Raising a lower bound with batches of operators: 6 electrons in 5 orbitals of ethynol with its C2–O bond stretched to 3.35 Å

Ethynol (C₂H₂O, SMILES C#CO, with its heavy atoms numbered from the left), with its C2–O bond stretched from 1.30 to 3.35 Å. Bond lengths in Å: C1–C2 1.20; C1–H4 1.05. We keep 6 electrons in 5 localized RHF/6-31G orbitals, and freeze the other 16. Filled in the mean field: 1 = sp(O), 2 = σ(C1–H4), 3 = π(C1–C2). Empty: 4 = π*(C1–C2), 5 = σ*(C1–H4).

Let a_p and b_p remove an up and a down electron from orbital p, and E_pq = a_p†a_q + b_p†b_q. Then H = Σ h_pq E_pq + ½ Σ (pq|rs) (E_pq E_rs − δ_qr E_ps) is defined by these rounded integrals, with h_pq = h_qp and (pq|rs) = (qp|rs) = (rs|pq). Any others are set to zero. That can drop small repulsion integrals, apart from their mean field, which we add to h. With that and the rounding, this H is only a model of the active space. Energies are in millihartree.
h11 = −2363, h22 = −2403, h33 = −1910, h44 = −1596, h55 = −1400, h12 = −1, h13 = 1, h14 = 2, h23 = 1, h25 = −183, h34 = −186, h45 = −7
(11|11) = 886, (11|22) = 104, (11|33) = 136, (11|44) = 140, (11|55) = 101, (22|22) = 699, (22|33) = 382, (22|44) = 411, (22|55) = 664, (33|33) = 480, (33|44) = 487, (33|55) = 367, (44|44) = 516, (44|55) = 393, (55|55) = 689
(23|23) = 23, (24|24) = 36, (25|25) = 159, (34|34) = 142, (35|35) = 14, (45|45) = 22
(11|14) = −2, (11|25) = 9, (11|34) = −22, (22|25) = 18, (22|34) = 129, (33|25) = 81, (44|25) = 91, (44|34) = −3, (55|25) = −23, (55|34) = 122
(23|24) = 27, (23|35) = 16, (23|45) = 20, (24|35) = 19, (24|45) = 25, (25|34) = 37, (35|45) = 17

E₀ is the lowest energy of this finite-basis H for 6 electrons with total spin 0. ⟨H⟩ is linear in the moments γ_pq = ⟨E_pq⟩ and Γ(pq|rs) = ⟨E_pq E_rs⟩ − δ_qr γ_ps, the spin-free one- and two-electron reduced density matrices (RDMs). As H is real, we can take the state to be real, with γ_pq = γ_qp and Γ(pq|rs) = Γ(rs|pq) = Γ(qp|sr). Minimizing ⟨H⟩ over all values of the moments that meet a chosen set of necessary conditions is a semidefinite program, and gives a lower bound (the variational 2-RDM method, or bootstrap).

Our operators are the excitations E_pq, the triplet excitations M_pq = √6 b_p†a_q, the singlet pairs S_pq = b_q a_p + b_p a_q, the triplet pairs T_pq = √6 a_q a_p, the hole pairs S† and T†, and c_p = √2 a_p and c†. The square roots only clear fractions. Averaging a state over all directions of its spin leaves γ and Γ unchanged, so we always do so, for trial states too. Then γ and Γ determine the averages of our operators' products.

The N-representability conditions that we impose are:
- Sum rules, two for the number of electrons and one for the total spin: Σ γ_pp = 6, Σ_r Γ(pq|rr) = 5γ_pq and Σ_r Γ(pr|rq) = −γ_pq.
- Box bounds: 0 ≤ γ_pp ≤ 2, 0 ≤ Γ(pp|qq) ≤ 4, and any other γ is within ±1 and Γ within ±2.
- ⟨A†A⟩ ≥ 0 for each single operator A above.
- The square O†O has ⟨O†O⟩ ≥ 0 for every real combination O of the operators in a chosen basis, so that their moment matrix ⟨A†B⟩ is positive semidefinite. It has a block for each type of operator, and the constant 1 counts as type E. Complete blocks give the P (S, T), Q (S†, T†) and G (E, M) conditions.

This H is small enough to diagonalize, so we do that first. To make a trial state, we take the main kets of the exact lowest state, and optimize and round their amplitudes. This trial state, which we don't normalize, gives an upper bound. In its kets, pq creates the singlet pair a_p†b_q† + a_q†b_p†, and pp creates a_p†b_p†.
ψ = 200|11 22 33⟩ − 36|11 22 44⟩ − 16|11 33 55⟩ + 5|11 23 45⟩ − 3|11 33 44⟩ + 3|11 44 55⟩
Its energy is U ≈ −8886.278, and its correlation energy, counted from its first ket, is 41. The orbitals hold 2.00, 1.98, 1.93, 0.07 and 0.02 electrons. By the gap we mean U minus the lower bound, and by a gain or loss a rise or fall of the lower bound. We also solve with complete blocks beforehand, and use that bound and E₀ to judge our progress and decide when to stop.

We start with these operators in the basis:
Complete blocks: E, M
The bound is then −8893.37.

For a large molecule, one solve for each operator is too slow, so here we add batches of up to 5. A candidate is an operator or small group that would give its block a negative eigenvalue at the minimizer, and its square is that of the lowest eigenvector. In each round we shortlist up to 80 candidates, by cheap estimates that use ψ. Choices are made before rounding, and ties or very near ties are broken arbitrarily. Gains, losses and computed bounds follow from the rounded gaps, so a very small gain or loss shows as zero. Moments, matrix entries, weights and other diagnostics are each rounded from unrounded values, so they can disagree in the last digits, or show as zero when small. Numbers are computed in floating point unless they are called proved. Proved bounds are rounded outwards, and the windows between them come from the printed numbers, as do percentages. By the minimizer we mean the optimal moments, taken near their analytic centre if they aren't unique.

If a square averages to −v at the minimizer, forcing it up to zero should raise the bound by about kv²/2, where k is its stiffness. A new operator often gains more than that, since it allows other squares too. One extra solve gives the stiffness of every square: 1/k = gᵀ(∇²Φ)⁻¹g, where g is the gradient of that average with respect to the independent moments, and Φ = −μ Σ log det is the interior-point solver's barrier, summed over the blocks and scalar inequalities, at the central path's point with μ = gap/200.

Candidates can overlap, if they push the minimizer the same way. With C_ij = g_iᵀ(∇²Φ)⁻¹g_j, the overlap of two is C_ij/√(C_ii C_jj), and a batch's joint estimate is the maximum of w·v − wᵀCw/2 over weights w ≥ 0. We fill batches in several ways: by violation per operator, by estimate per operator, by whatever adds most to the joint estimate per operator, and by estimate within each of the two most promising blocks, if that gives a full batch that is new. To offset the factors √6, we divide the violations in blocks M, T and T† by 3 before comparing them. We then solve again for each batch and keep the best. The gains of single candidates and pairs are shown only for comparison, and the pairs are mostly those with the lowest and highest overlaps.

The dual solution is a certificate: it writes ⟨H⟩ as the bound plus nonnegative terms, such as weighted squares. A term's slack is its value in ψ, so the slacks add up to the gap and show where the bound, or ψ, falls short. In a tight certificate, an operator's square can therefore have a large weight only if the operator nearly annihilates ψ. A certificate's split into squares isn't unique, so squares that we quote in different places can come from different splits.

Round 1. The gap is 7.09.
The candidates in any of the batches:
add | lowest eigenvector of the enlarged matrix | eigenvalue −v | eigenvector's square in ψ | k | kv²/2 | gain
S22, S33, S44 | S44 + 0.2 S33 + 0.09 S22 | −0.033 | 0.024 | 3500 | 1.9 | 2.70
S25, S34 | 0.7 S34 + 0.7 S25 | −0.0037 | 0.00070 | 20000 | 0.14 | 0.18
S22†, S33†, S44†, S55† | 0.7 S22† + 0.7 S33† + 0.2 S44† + 0.1 S55† | −0.12 | 0.030 | 310 | 2.2 | 3.54
S22†, S44†, S55† | S22† + 0.1 S55† + 0.09 S44† | −0.035 | 0.027 | 3500 | 2.1 | 2.86
S25†, S34† | 0.7 S34† + 0.7 S25† | −0.0037 | 0.00070 | 20000 | 0.14 | 0.18
Some pairs of them:
one | other | overlap | gain from both
S22, S33, S44 | S22†, S44†, S55† | 0.75 | 3.10
S22, S33, S44 | S25†, S34† | −0.03 | 2.89
S25, S34 | S22†, S33†, S44†, S55† | −0.06 | 3.73
S25, S34 | S25†, S34† | 1.00 | 0.18
The batches:
filled by | candidates | sum of estimates | joint estimate | gain
most violated | S22†, S33†, S44†, S55† | 2.2 | 2.1 | 3.54
highest estimates | S22†, S44†, S55†; S25†, S34† | 2.24 | 2.2 | 3.22
best joint estimate | S22†, S44†, S55†; S25, S34 | 2.24 | 2.2 | 3.00
block S only | S22, S33, S44; S25, S34 | 2.04 | 2.1 | 3.02
We keep S22†, S33†, S44† and S55†. To see why S22† and S55† go together, note that S22†|11 33 55⟩ = S55†|11 22 33⟩. These kets have amplitudes −16 and 200 in ψ, so they cancel in S22† + 0.08 S55†. Its square averages to 0.00087 in ψ, against 0.026 for S22† alone. The new certificate has S55† in the square of S22† + 0.22 S33† + 0.1 S55† + 0.07 S44†, with weight 128, and its cross terms with S55† supply 50 of the coefficient 159 of Γ(25|25) in ⟨H⟩.

Round 2. The gap is 3.55.
Terms with most slack, taking at most one from each block: the square of E23 + 0.44 E54 − 0.23 E24 + 0.25 + … with weight 124 has 1.3; the square of M22 − 0.38 M34 + 0.37 M55 + 0.35 M44 + … with weight 68 has 0.6.
The off-diagonal moments that lower the minimizer's energy most, relative to ψ, are Γ(25|25) = −0.180 (−0.159 in ψ; coefficient 159 in ⟨H⟩, counting every term with this moment), Γ(25|33) = −0.010 (0.000 in ψ; coefficient 162 in ⟨H⟩), Γ(24|24) = −0.063 (−0.029 in ψ; coefficient 36 in ⟨H⟩) and Γ(22|34) = −0.004 (0.000 in ψ; coefficient 258 in ⟨H⟩).
The candidates in any of the batches:
add | eigenvector | −v | in ψ | k | kv²/2 | gain
S22, S33, S44, S55 | 0.7 S55 + 0.7 S44 + 0.1 S33 + 0.08 S22 | −0.035 | 0.0025 | 610 | 0.37 | 0.55
S23† | 0.9 S33† + 0.3 S22† + 0.2 S44† − 0.1 S23† + … | −0.000059 | 0.0031 | 110000 | <0.01 | 0.00
S25† | 0.7 S33† − 0.7 S25† + 0.1 S44† + … | −0.0039 | 0.0024 | 7000 | 0.05 | 0.07
S34† | 0.7 S22† + 0.7 S34† + 0.07 S55† + … | −0.011 | 0.0015 | 1300 | 0.08 | 0.08
T25, T34 | 0.8 T25 + 0.7 T34 | −0.0076 | 0.0020 | 12000 | 0.35 | 0.38
T25†, T34† | 0.8 T34† + 0.7 T25† | −0.0076 | 0.0020 | 12000 | 0.35 | 0.38
Some pairs of them:
one | other | overlap | gain from both
S23† | T25, T34 | 0.05 | 0.38
S25† | S34† | 0.42 | 0.32
S34† | T25†, T34† | −0.46 | 0.51
T25, T34 | T25†, T34† | 0.99 | 0.38
The batches:
filled by | candidates | sum of estimates | joint estimate | gain
most violated | S34†; S22, S33, S44, S55 | 0.45 | 0.39 | 0.60
highest estimates | T25†, T34†; T25, T34; S34† | 0.78 | 0.76 | 0.51
best joint estimate | T25†, T34†; S34†; S25†; S23† | 0.48 | 0.81 | 0.51
We keep S22, S33, S44, S55 and S34†.

Round 3. The gap is 2.952.
The candidates in any of the batches:
add | eigenvector | −v | in ψ | k | kv²/2 | gain
S25 | 0.7 S25 + 0.7 S44 + 0.1 S33 + 0.03 S55 + … | −0.0012 | 0.0011 | 21000 | 0.015 | 0.013
S34 | 0.7 S34 + 0.7 S55 + 0.06 S22 + … | −0.0070 | 0.0017 | 1400 | 0.034 | 0.032
S25† | 0.7 S25† + 0.7 S34† − 0.2 S33† − 0.03 S44† + … | −0.0057 | 0.00074 | 21000 | 0.34 | 0.555
S45† | 0.8 S34† + 0.6 S22† + 0.08 S33† + 0.001 S45† + … | −0.0000022 | 0.0012 | 170000 | <0.001 | 0.000
T25, T34 | 0.7 T25 + 0.7 T34 | −0.011 | 0.0021 | 6600 | 0.40 | 0.484
T25†, T34† | 0.7 T34† + 0.7 T25† | −0.011 | 0.0021 | 6600 | 0.40 | 0.484
Some pairs of them:
one | other | overlap | gain from both
S34 | S25† | 0.41 | 0.560
S34 | T25, T34 | −0.25 | 0.564
S25† | T25, T34 | −0.36 | 0.621
T25, T34 | T25†, T34† | 1.00 | 0.484
The batches:
filled by | candidates | sum of estimates | joint estimate | gain
most violated | S34; S25†; T25, T34; S25 | 0.789 | 1.2 | 0.632
highest estimates | S25†; T25†, T34†; T25, T34 | 1.14 | 1.1 | 0.621
best joint estimate | S25†; T25†, T34†; S25; S45† | 0.755 | 1.2 | 0.626
We keep S25, S34, S25†, T25 and T34. Since S34 takes an electron from the nearly empty π*(C1–C2), it nearly annihilates ψ, and its square averages to only 0.0016 there. The new certificate has S34 in the square of S25 + 0.6 S44 + 0.57 S34 + 0.46 S55 + …, with weight 52.

With 14 operators added, the bound is −8888.598 and the gap is 2.320. We stop here, because little is left to gain in this way.

Gains from completing one block: S → 0.357; S† → 0.361; T → 0.001; T† → 0.001.
Completing every block, which gives all of P, Q and G, would leave a gap of 1.958. Adding the T1 and T2 conditions as well, ⟨O†O + OO†⟩ ≥ 0 for every cubic O, would leave 0.139.

The sum-of-squares certificate for the conditions that we chose, rounded to rational numbers and verified in exact arithmetic, proves E₀ ≥ −8888.599. These are some of its main squares:
weight | operator | slack
379 | E25 − 0.28 E55 − 0.28 E22 + 0.21 + … | 0.17
204 | E34 + 0.61 E55 + 0.6 E22 − 1.09 + … | 0.12
103 | M25 + 0.14 M34 − 0.12 M22 − 0.09 M52 + … | 0.09
98 | E55 + E22 + 0.61 E33 − 3.22 + … | 0.02
81 | S22† + 0.48 S25† + 0.29 S34† + 0.23 S33† + … | 0.07
52 | S25 + 0.6 S44 + 0.57 S34 + 0.46 S55 + … | 0.11
The sum E22 + E55 counts the electrons in σ(C1–H4) and σ*(C1–H4) together, and that number fluctuates much less than its parts: its variance is 0.00086 in ψ, against 0.028 for E55 alone.
Since E34 puts an electron into the nearly full π(C1–C2), it nearly annihilates ψ, and its square averages to only 0.064 there.
Note that M25|11 33 55⟩ = −M52|11 22 33⟩. These kets have amplitudes −16 and 200 in ψ, so they cancel in M25 − 0.08 M52. Its square averages to 0.0036 in ψ, against 0.042 for M25 alone.

With the trial state, we have proved −8888.599 ≤ E₀ ≤ −8886.278, a window of 2.321, or 5.7% of ψ's correlation energy. Our earlier diagonalization gave E₀ ≈ −8886.418, so the lower bound is off by 2.181 and the upper by 0.140.